The magnetization curve of the spin-½ XX J₁–J₂ chain

Each site n ∈ ℤ has a spin Sₙ of length ½ (ħ = 1), and

H = H₀ − h Sᶻ_total, with H₀ = Σₙ [SˣₙSˣₙ₊₁ + SʸₙSʸₙ₊₁ − 0.25 (SˣₙSˣₙ₊₂ + SʸₙSʸₙ₊₂)].

Bound M, the ground state's Sᶻ per site, for h ≥ 0.

Bounds on energies, M and h are rounded outwards (lower ones down, upper ones up). Widths come from the printed bounds.

Let e(h) be the ground-state energy per site. At h = 0.8, the translates of

K = 0.2 (Sˣ₁Sˣ₂ + Sʸ₁Sʸ₂) + 0.3 (Sˣ₂Sˣ₃ + Sʸ₂Sʸ₃) + 0.3 (Sˣ₃Sˣ₄ + Sʸ₃Sʸ₄) + 0.2 (Sˣ₄Sˣ₅ + Sʸ₄Sʸ₅) − 0.1 (Sˣ₁Sˣ₃ + Sʸ₁Sʸ₃) − 0.05 (Sˣ₂Sˣ₄ + Sʸ₂Sʸ₄) − 0.1 (Sˣ₃Sˣ₅ + Sʸ₃Sʸ₅) − 0.06 Sᶻ₁ − 0.2 Sᶻ₂ − 0.28 Sᶻ₃ − 0.2 Sᶻ₄ − 0.06 Sᶻ₅

add up to H. The lowest sectors of K begin at −0.368 for total Sᶻ = −½ (10 states), −0.49103 for ½ (10), −0.49050 for 3/2 (5) and −0.4 for 5/2 (1). So e(0.8) ≥ −0.492.

Below, L ≤ e comes in the same way from clusters of up to eleven spins, with optimized weights. These are separate certificates, which are not printed, and L(0.8) = −0.4759 improves on the bound from K. A matrix-product state with ⟨H₀⟩ ≤ ε and magnetization m (both rounded safely) gives e ≤ U = ε − hm, rounded up. Reversing all spins shows that M ≥ 0 for h > 0. A ground state at h is a trial state at h′, so (h′ − h)M ≤ U(h) − L(h′), and the best h′ on each side gives the last column. A cluster certificate proves M = 0.5 for h > 1.251.

h | ε | m | U | L | proved M
0 | −0.3732 | 0 | −0.3732 | −0.3783 | within ±0.059
0.1 | −0.3717 | 0.0303 | −0.3747 | −0.3804 | 0 to 0.086
0.2 | −0.3672 | 0.0607 | −0.3793 | −0.3849 | 0.005 to 0.12
0.3 | −0.3595 | 0.0912 | −0.3868 | −0.3918 | 0.03 to 0.15
0.4 | −0.3488 | 0.1218 | −0.3975 | −0.403 | 0.06 to 0.18
0.5 | −0.3349 | 0.1528 | −0.4113 | −0.4166 | 0.09 to 0.21
0.6 | −0.3176 | 0.1842 | −0.4281 | −0.4327 | 0.12 to 0.24
0.7 | −0.2967 | 0.2164 | −0.4481 | −0.4532 | 0.15 to 0.27
0.8 | −0.2717 | 0.2497 | −0.4714 | −0.4759 | 0.19 to 0.31
0.9 | −0.2418 | 0.2848 | −0.4981 | −0.5018 | 0.22 to 0.34
1 | −0.2055 | 0.323 | −0.5285 | −0.5326 | 0.26 to 0.37
1.1 | −0.1593 | 0.3669 | −0.5628 | −0.5652 | 0.30 to 0.42
1.2 | −0.0913 | 0.4259 | −0.6023 | −0.6046 | 0.37 to 0.48
1.3 | 0 | 0.5 | −0.65 | −0.65 | 0.5

The trial magnetization rises at every step of this grid until it saturates.

At h = 0.6, the rows 0.4 and 0.8 give (−0.403 + 0.4281)/0.2 ≤ M ≤ (−0.4281 + 0.4759)/0.2. That interval depends on the cluster as follows. The row S₁…S₅ beats the −0.492 of K on the same cluster, because K has simple weights in place of the optimal ones.

cluster | L(0.4) | L(0.8) | M(0.6) | width, as a part of saturation | time
S₁S₂S₃ | −0.484 | −0.55001 | 0 to 0.5 | 100% | 0.02 s
S₁…S₄ | −0.427 | −0.513 | 0.005 to 0.43 | 85% | 0.03 s
S₁…S₅ | −0.427 | −0.491 | 0.005 to 0.32 | 63% | 0.04 s
S₁…S₆ | −0.414 | −0.483 | 0.07 to 0.28 | 42% | 0.07 s
S₁…S₇ | −0.41 | −0.483 | 0.09 to 0.28 | 38% | 0.1 s
S₁…S₈ | −0.409 | −0.4809 | 0.09 to 0.27 | 36% | 0.5 s
S₁…S₉ | −0.4046 | −0.4777 | 0.11 to 0.25 | 28% | 0.9 s
S₁…S₁₀ | −0.404 | −0.4761 | 0.12 to 0.24 | 24% | 2 s
up to 11 spins | −0.403 | −0.4759 | 0.12 to 0.24 | 24% | 7 s

The rounded table can't prove an exactly flat plateau, but it limits how wide one can be. A state of magnetization M has ⟨H₀⟩ ≥ L + hM for every row of the first table. To be a ground state it must lie at or below every trial energy, which is possible only between the fields listed here for chosen values of M.

M | ⟨H₀⟩ ≥ | lowest h | highest h
0 | −0.3783 | 0 | (−0.3672 + 0.3783)/0.0607 ≤ 0.19
1/6 | −0.3327 | (−0.3327 + 0.3488)/(1/6 − 0.1218) ≥ 0.35 | (−0.2967 + 0.3327)/(0.2164 − 1/6) ≤ 0.73
1/4 | −0.2759 | (−0.2759 + 0.3176)/(0.25 − 0.1842) ≥ 0.63 | (−0.2055 + 0.2759)/(0.323 − 0.25) ≤ 0.97